Saturation field of competing exchange on a modulated body-centred cubic lattice, J = (0.4, 0.8, −2, 1)

Spins 1/2 sit on an infinite body-centred cubic lattice with a periodic pattern of couplings. Its 3D cell has four sites (A, B1, B2, C), and B1(0,−1,0) is B1 shifted by (0,−1,0) cells. Each cell's 16 bonds form four symmetry classes:
class 1, J₁ = 0.4: A–B1, A–B1(0,−1,0), A–B2, A–B2(0,0,1) (making sheets)
class 2, J₂ = 0.8: A–B1(1,0,0), A–B1(1,−1,0), A–B2(1,0,0), A–B2(1,0,1) (making sheets)
class 3, J₃ = −2: B1–C(1,0,0), B1–C(1,0,1), B2–C(1,0,0), B2–C(1,−1,0) (making sheets)
class 4, J₄ = 1: B1–C, B1–C(0,0,1), B2–C, B2–C(0,−1,0) (making sheets)
H = Σ J Sᵢ·Sⱼ − h Σ Sᶻᵢ counts each bond once, with ħ = 1. Bound h*, the least h at which the fully polarized state is a ground state.

Bounds are rounded outwards (lower ones down, upper ones up). Gaps come from the printed bounds.

Let p₁, p₂, p₃, p₄ average the singlet projector Π = 1/4 − S·S by class, and n average ν = 1/2 − Sᶻ. A cell's energy exceeds the polarized state's by −1.6 p₁ − 3.2 p₂ + 8p₃ − 4p₄ + 4hn. Since 0 ≤ Πᵢⱼ ≤ νᵢ + νⱼ, and the antiferromagnetic couplings sum to 4.8 at A, 4.4 at B1 and 4 at C, h* ≤ 4.8.

Give a magnon, or one flipped spin, the amplitudes u = −2, −3, −3, 3 on A, B1, B2, C, changing sign with each step along the first axis. A bond's Π is then (Δu)²/2, and by class Σ(Δu)² is 4 × 1² = 4, 4 × 5² = 100, 0 and 4 × 6² = 144. So h* ≥ (0.4 × 4 + 0.8 × 100 + 144)/(2 × 31) = 564/155 > 3.638.

This optimized state lies below the polarized one for h under its entry, by interval arithmetic.
state | h* ≥
one magnon, with Bloch phases (180°, 0°, 0°) per cell | 3.645
A search for compact bound states of two, three or four magnons found none that beats one magnon.

Spread the coefficients of −1.6 p₁ − 3.2 p₂ + 8p₃ − 4p₄ + 4hn over a cluster to make an operator W, perhaps with added terms whose weights cancel over equivalent places. If W ≥ 0, then summing its symmetry copies shows that no state lies below the polarized one, so h* ≤ h. Here is one of 12 clusters tried with tuned weights, the best trade-off of bound and simplicity in its size range:
I, a square with two of its 20 neighbours: A, B1, C(1,0,0), B2, B1(1,0,0), B2(1,0,0)
The table has the best h at which a search by Newton's method certified each, to 0.001, with the number of free weights in brackets.
cluster | sites | equal weights | tuned weights | added pair terms | added three-site terms | gap relative to 3.645 | seconds
I | 6 | 5.160 | 3.646 (1) | 3.646 (3) | none free | 0.027% | 0.6

At h = 3.65, number the sites of I from 1 to 6 and share out these weights evenly:
Π, class 1, total −1.6: −1.6 over 1–2, 1–4
Π, class 2, total −3.2: −3.2 over 1–5, 1–6
Π, class 3, total 8: 8 over 2–3, 3–4
Π, class 4, total −4: −4 over 3–5, 3–6
ν, A sites, total 3.65: 3.65 over 1
ν, B sites, total 7.3: 0.5 over 2, 4; 6.8 over 5, 6
ν, C sites, total 3.65: 3.65 over 3
With 1 to 6 flipped spins, W's lowest levels are 0.0021, 0.25, 0.68, 2.8, 7.6, 15. Interval Cholesky factorization proves W ≥ 0.0020 outside the polarized state, where it vanishes, so h* ≤ 3.65. The table's 3.646 comes from a separate certificate at that h, with the weights tuned to seven decimals.

The best upper bound is the table's entry for I with tuned weights, whose certificate isn't printed. So 3.645 ≤ h* ≤ 3.646. The two sides are only 0.001 apart.